An exciton in one subband of a thick well in a magnetic field

The attraction v is the mean of 1/√(r² + z²) over a Gaussian separation z with standard deviation w = 0.5. In excitonic units the relative motion in the continuum plane has H = −½∇² + V, with V = −v + 0.0078125r² for equal masses and zero pseudomomentum in a field B = 0.25. Enclose E, the lowest level with angular momentum m = 1.

Bounds are rounded outwards (lower ones down, upper ones up), and coefficients so as to lower each tangent and raise the parabola. Gaps and percentages come from the printed numbers.

On radial functions, with measure r dr, H = −½(d²/dr² + (1/r)d/dr) + 0.5/r² + V. Near 0, v ≈ 1.596 ln(1.060/r), and far out v ≈ 1/r − 0.125/r³. Since V ≥ −1/r, the Coulomb level with no nodes, n = 3/2, gives E ≥ −1²/(2·1.5²) = −2/9. V is convex in 1/r, so it lies above its tangent at r = 2.1, 0.0815 − 1.074/r. Hence E ≥ 0.0815 − 1.074²/(2·1.5²) ≥ −0.1749. V is concave in r², so it lies below the parabola −0.4893 + 0.02563r² that touches at r = 3. Its frequency is ω = √0.05126, so E ≤ −0.4893 + 2ω ≤ −0.0364.

The positive function ψ = r (r + 11)^(15.4) exp(−1.88r) has
  Hψ/ψ = V − 1.7672 + 0.72/r + 31.052/(r + 11) − 110.88/(r + 11)².
Interval arithmetic shows that this exceeds −0.137 everywhere, so by Barta's theorem E does too.
Some values, each from the unrounded v:
r | r·v | V | tangent | parabola | Hψ/ψ
0.08 | 0.332 | −4.15 | −13.3 | −0.489 | 4.98
0.3 | 0.663 | −2.21 | −3.50 | −0.487 | 0.303
0.6 | 0.829 | −1.38 | −1.71 | −0.480 | −0.0925
1 | 0.913 | −0.905 | −0.993 | −0.464 | −0.135
2 | 0.972 | −0.455 | −0.456 | −0.387 | −0.130
3 | 0.987 | −0.259 | −0.277 | −0.259 | −0.134
4 | 0.992 | −0.123 | −0.187 | −0.0792 | −0.133
6 | 0.997 | 0.115 | −0.0975 | 0.433 | −0.0891
10 | 0.999 | 0.681 | −0.0259 | 2.07 | 0.213

Temple's E ≥ ⟨H⟩ − variance/(ρ − ⟨H⟩) needs a floor ρ under all but one level of m = 1. The tangent at r = 3.7, with n = 5/2, gives 0.3162 − 1.766²/(2·2.5²) ≥ 0.0666. That is used as ρ. The trial φ = r (1 + 1.1r)exp(−1.1r) has Hφ = r (2.42 − 0.6655r)exp(−1.1r) + Vφ, so ⟨H⟩ ≈ 0.3025 − 0.4862 + 0.0565 = −0.1272, the first term being kinetic, with variance 0.00178. Subtracting 0.00178/0.194 gives E ≥ −0.1364.

Lehmann's and Ritz's bounds from r (1 + αr)exp(−αr), with a geometric sequence of α chosen afresh in each row. The moments (uncertified) are Ritz's, and the variance is that of the mixture with the highest Temple bound. Gaps are relative to the last ⟨v⟩.
functions | first α | ratio | ⟨r⟩ | ⟨v⟩ | variance | lower | upper | gap/⟨v⟩ | seconds, given the α
1 | 1.1 | – | 2.45 | 0.486 | 0.0018 | −0.1364 | −0.1271 | 0.020 | 0.01
2 | 1 | 3 | 2.67 | 0.453 | 6.4e-4 | −0.1307 | −0.1273 | 0.0073 | 0.01
3 | 1.2 | 1.3 | 2.56 | 0.466 | 1.4e-4 | −0.12937 | −0.12872 | 0.0014 | 0.02
5 | 0.9 | 1.2 | 2.56 | 0.466 | 6.4e-5 | −0.12913 | −0.12880 | 7.1e-4 | 0.02
8 | 0.9 | 1.3 | 2.56 | 0.466 | 2.6e-6 | −0.128828 | −0.128814 | 3.0e-5 | 0.03
12 | 0.9 | 1.2 | 2.56 | 0.466 | 2.0e-7 | −0.1288174 | −0.1288163 | 2.4e-6 | 0.05
17 | 0.9 | 1.2 | 2.56 | 0.466 | 1.1e-8 | −0.128816433 | −0.128816375 | 1.2e-7 | 0.06

So −0.128816433 ≤ E ≤ −0.128816375. Half of the variance comes from r < 1.3 with one function, and from r < 10 with 17. Relative to ⟨v⟩, the earlier lower bounds fall short of the best upper one by 20% (Coulomb), 9.9% (tangent) and 1.8% (Barta).

Some low levels:
m, level | tangent | parabola | lower | upper
0, 1 | −1.084 | −0.419 | −0.79844 | −0.79842
1, 1 | −0.1749 | −0.0364 | −0.12882 | −0.12881
0, 2 | −0.1749 | 0.1567 | −0.02416 | −0.02401
2, 1 | 0.0666 | 0.1567 | 0.11791 | 0.11792
1, 2 | 0.0666 | 0.3159 | 0.20996 | 0.20998
0, 3 | 0.0666 | 0.4625 | 0.30581 | 0.30607
So 2p lies at least 0.104 below 2s.